Three-index conditions on a few orbitals: HOB⁺, (9e, 9o)

The model geometry is linear, with these bond lengths in Å: B–O 1.22; O–H 0.97. H is the Coulomb Hamiltonian of 9 electrons in the 9 natural orbitals of a ²A₁ CASSCF/cc-pVTZ solution, with 2 inner orbitals (2 a₁) kept full. This finite model is defined by its integrals in double precision, and its lower bounds say nothing about the continuum.

Orbitals (C2v labels; main atomic weights; outer means beyond the valence shells):
1 (a₁): σ(B–O, O–H); O 2s 68%, B 2p 13%
2 (a₁): σ(B–O, O–H); O 2p 71%, H 1s 18%
3 (b₁), 4 (b₂): π(B–O); O 2p 84%, B 2p 15%
5 (a₁): σ on B; B 2s 62%, B 2p 36%
6 (b₁), 7 (b₂): partly outer O pπ
8 (a₁): σ*(O–H); H 1s 60%, O 2p 18%, non-valence 14%
9 (a₁): σ*(B–O); B 2p 38%, O 2s 21%, non-valence 16%

The determinant Φ with occupations |222210000⟩ and unpaired spins up lies at −99.8266 hartree. E is H's lowest doublet eigenvalue, in millihartree (mEh) from there, and −E will be called the correlation energy. On which orbitals must T1 and T2′ be imposed to mend the DQG lower bound?

Energy bounds are rounded outwards (lower ones down, upper ones up). The gaps and percentages that follow come from the printed numbers.

⟨H⟩ is linear in the one- and two-electron density matrices (the moments), so its minimum under conditions that every state obeys is a lower bound, here certified in interval arithmetic. The minimizing moments are called the optimum. With annihilators a, occupations n = a†a and their total N, ⟨B†B⟩ ≥ 0 for any linear combination B of monomials aa (D), a†a† (Q) or a†a (G). For aaa (T1) or a†aa (T2), the three-electron terms cancel in ⟨B†B + BB†⟩ ≥ 0. T2′ is ⟨B†B + CC†⟩ ≥ 0, where C is of type a†aa and B adds single annihilators to it. With S_z = S = 1/2, the sum rules are ⟨X(N↑ − 5)⟩ = ⟨X(N↓ − 4)⟩ = ⟨XS₊⟩ = 0 for X = 1 or a†a.

Full CI (2,308 ²A₁ functions) gives a state Ψ with the leading weights |222210000⟩ 0.957, |221111100⟩ 0.0076, |220212000⟩ 0.0049, |222010200⟩ 0.0049, |202210020⟩ 0.0032, |121211001⟩ 0.0032 and occupations 1.987, 1.981, 1.972, 1.972, 1.000, 0.027, 0.027, 0.018, 0.015. Ψ proves E ≤ −138.136 and is numerically exact, so a lower bound's gap to that is its own slack. DQG gives E ≥ −149.46 in 2.9 s, a gap of 11.324 mEh, or 8.2% of the correlation energy.

Restricted to k orbitals, T1 and T2′ are matrices with one row for each operator, or C(2k,3) + 2k C(2k,2) + 2k rows. The DQG optimum, with (uncertified) occupations 1.984, 1.979, 1.969, 1.969, 1.001, 0.031, 0.031, 0.020, 0.016, violates them by over 10⁻⁵ on 8 of the 36 pairs, 51 of the 84 triples and 110 of the 126 quadruples of orbitals. An eigenvalue is the least value of a condition's mean square over B with coefficients of norm 1. Each line below adds the conditions on one of the most violated sets to DQG, or on all sets of a size at once, as separate matrices.
orbitals | rows | lowest eigenvalue | E ≥ | DQG gap closed
{5,8} | 32 | −0.00046 | −149.45 | 0.1%
{1,5} | 32 | −0.00027 | −149.46 | 0%
{2,8,9} | 116 | −0.0019 | −149.23 | 2.0%
{1,2,8} | 116 | −0.0012 | −149.36 | 0.9%
{1,2,5} | 116 | −0.0011 | −149.44 | 0.2%
{1,2,8,9} | 288 | −0.0042 | −147.59 | 17%
{2,5,8,9} | 288 | −0.0028 | −148.93 | 4.7%
{2,3,8,9} | 288 | −0.0021 | −149.21 | 2.2%
{2,4,8,9} | 288 | −0.0021 | −149.21 | 2.2%
all pairs | 1152 | – | −149.45 | 0.1%

Now grow the best of those quadruples, 1, 2 [σ(B–O, O–H)], 8 [σ*(O–H)] and 9 [σ*(B–O)], by adding each time the orbital that exposes the lowest eigenvalue. The DQG optimum violates T1 on the set. For B = a₈↑a₂↑a₁↑ (braces are anticommutators), {B†, B} = n₁↑n₂↑n₈↑ + (1−n₁↑)(1−n₂↑)(1−n₈↑) = 1 − n₁↑ − n₂↑ − n₈↑ + n₁↑n₂↑ + n₁↑n₈↑ + n₂↑n₈↑ has the mean 0.0005 in Ψ, but −0.0006 in that optimum.
The DQG optimum violates T2′ on the set. Take B₁ = a†₉↑a₈↑a₁↑ and B₂ = a†₉↑a₈↑a₂↑.
rounded mean of | Ψ | DQG
{B₁†, B₁} = n₁↑n₈↑(1−n₉↑) + (1−n₁↑)(1−n₈↑)n₉↑ = n₉↑ + n₁↑n₈↑ − n₁↑n₉↑ − n₈↑n₉↑ | 0.0121 | 0.0088
{B₂†, B₂} = n₂↑n₈↑(1−n₉↑) + (1−n₂↑)(1−n₈↑)n₉↑ | 0.0025 | 0.0007
{B₁†, B₂} = [n₈↑(1−n₉↑) − (1−n₈↑)n₉↑]a†₁↑a₂↑ = (n₈↑ − n₉↑)a†₁↑a₂↑ | −0.0040 | −0.0037
In the last column the cross term's size exceeds the Cauchy–Schwarz limit √(0.0088×0.0007) = 0.0025. For B = B₁ + 2B₂, ⟨B†B + BB†⟩ = 0.0088 + 4×0.0007 − 4×0.0037 = −0.0032, against 0.0061 in Ψ. With 288 rows on {1,2,8,9} (3.5 s), E ≥ −147.59: 17% of the DQG gap is closed.

Adding orbital 3, 4, 5, 6 or 7 would expose an eigenvalue of −0.0015, −0.0015, −0.0022, −0.0014 or −0.0014, so 5 [σ on B] is next. The previous optimum violates T1 on the enlarged set. Take B₁ = a₉↑a₈↑a₅↑ and B₂ = a₉↑a₈↑a₂↑.
rounded mean of | Ψ | optimum
{B₁†, B₁} = n₅↑n₈↑n₉↑ + (1−n₅↑)(1−n₈↑)(1−n₉↑) = 1 − n₅↑ − n₈↑ − n₉↑ + n₅↑n₈↑ + n₅↑n₉↑ + n₈↑n₉↑ | 0.0008 | 0.0007
{B₂†, B₂} = n₂↑n₈↑n₉↑ + (1−n₂↑)(1−n₈↑)(1−n₉↑) | 0.0004 | 0.0003
{B₁†, B₂} = [n₈↑n₉↑ − (1−n₈↑)(1−n₉↑)]a†₅↑a₂↑ = −(1 − n₈↑ − n₉↑)a†₅↑a₂↑ | 0.0002 | 0.0011
In the last column the cross term's size exceeds the Cauchy–Schwarz limit √(0.0007×0.0003) = 0.0005. For B = B₁ − B₂, ⟨B†B + BB†⟩ = 0.0007 + 0.0003 − 2×0.0011 = −0.0012, against 0.0008 in Ψ.
The previous optimum violates T2′ on the enlarged set. Take B₁ = a†₁↓a₉↓a₅↑ and B₂ = a†₁↓a₅↓a₅↑.
rounded mean of | Ψ | optimum
{B₁†, B₁} = (1−n₁↓)n₅↑n₉↓ + n₁↓(1−n₅↑)(1−n₉↓) = n₁↓ − n₁↓n₅↑ − n₁↓n₉↓ + n₅↑n₉↓ | 0.00548 | 0.00527
{B₂†, B₂} = (1−n₁↓)n₅↑n₅↓ + n₁↓(1−n₅↑)(1−n₅↓) | 0.00096 | 0.00034
{B₁†, B₂} = [(1−n₁↓)n₅↑ − n₁↓(1−n₅↑)]a†₉↓a₅↓ = −(n₁↓ − n₅↑)a†₉↓a₅↓ | 0.00130 | 0.00204
In the last column the cross term's size exceeds the Cauchy–Schwarz limit √(0.00527×0.00034) = 0.00134. For B = B₁ − 2B₂, ⟨B†B + BB†⟩ = 0.00527 + 4×0.00034 − 4×0.00204 = −0.00153, against 0.00412 in Ψ. With 580 rows on {1,2,5,8,9} (4.4 s), E ≥ −146.36: 27% of the DQG gap is closed.

Adding orbital 3, 4, 6 or 7 would expose an eigenvalue of −0.0017, −0.0017, −0.0017 or −0.0017, so 3 [π(B–O)] is next. The previous optimum violates T1 on the enlarged set. Take B₁ = a₈↑a₃↓a₁↑ and B₂ = a₈↑a₃↓a₂↑.
rounded mean of | Ψ | optimum
{B₁†, B₁} = n₁↑n₃↓n₈↑ + (1−n₁↑)(1−n₃↓)(1−n₈↑) = 1 − n₁↑ − n₃↓ − n₈↑ + n₁↑n₃↓ + n₁↑n₈↑ + n₃↓n₈↑ | 0.0082 | 0.0071
{B₂†, B₂} = n₂↑n₃↓n₈↑ + (1−n₂↑)(1−n₃↓)(1−n₈↑) | 0.0014 | −0.0002
{B₁†, B₂} = [n₃↓n₈↑ − (1−n₃↓)(1−n₈↑)]a†₁↑a₂↑ = −(1 − n₃↓ − n₈↑)a†₁↑a₂↑ | −0.0022 | −0.0024
The last column's −0.0002 for B₂ is already impossible, and the cross term makes it worse. For B = B₁ + 2B₂, ⟨B†B + BB†⟩ = 0.0071 − 4×0.0002 − 4×0.0024 = −0.0033, against 0.0050 in Ψ.
The previous optimum violates T2′ on the enlarged set. Take B₁ = a†₃↑a₉↓a₅↑ and B₂ = a†₃↑a₅↓a₅↑.
rounded mean of | Ψ | optimum
{B₁†, B₁} = (1−n₃↑)n₅↑n₉↓ + n₃↑(1−n₅↑)(1−n₉↓) = n₃↑ − n₃↑n₅↑ − n₃↑n₉↓ + n₅↑n₉↓ | 0.00267 | 0.00422
{B₂†, B₂} = (1−n₃↑)n₅↑n₅↓ + n₃↑(1−n₅↑)(1−n₅↓) | 0.00077 | 0.00018
{B₁†, B₂} = [(1−n₃↑)n₅↑ − n₃↑(1−n₅↑)]a†₉↓a₅↓ = −(n₃↑ − n₅↑)a†₉↓a₅↓ | 0.00061 | 0.00136
In the last column the cross term's size exceeds the Cauchy–Schwarz limit √(0.00422×0.00018) = 0.00087. For B = B₁ − 3B₂, ⟨B†B + BB†⟩ = 0.00422 + 9×0.00018 − 6×0.00136 = −0.00232, against 0.00594 in Ψ. With 1,024 rows on {1,2,3,5,8,9} (6.0 s), E ≥ −146.06: 30% of the DQG gap is closed.

Adding orbital 4, 6 or 7 would expose an eigenvalue of −0.0021, −0.0031 or −0.0019, so 6 [partly outer O pπ] is next. With 1,652 rows on {1,2,3,5,6,8,9} (13 s), E ≥ −143.98: 48% of the DQG gap is closed.

Adding orbital 4 or 7 would expose an eigenvalue of −0.0014 or −0.0018, so 7 [partly outer O pπ] is next. With 2,496 rows on {1,2,3,5,6,7,8,9} (17 s), E ≥ −143.01: 57% of the DQG gap is closed.

Orbital 4 [π(B–O)] comes last. With 3,588 rows on {1,2,3,4,5,6,7,8,9} (33 s), E ≥ −138.544: 96% of the DQG gap is closed, and 0.408 mEh (0.30% of the correlation energy) is left.

So 7 of the 9 orbitals, with 46% of the rows, bring 50% of what all 9 gain.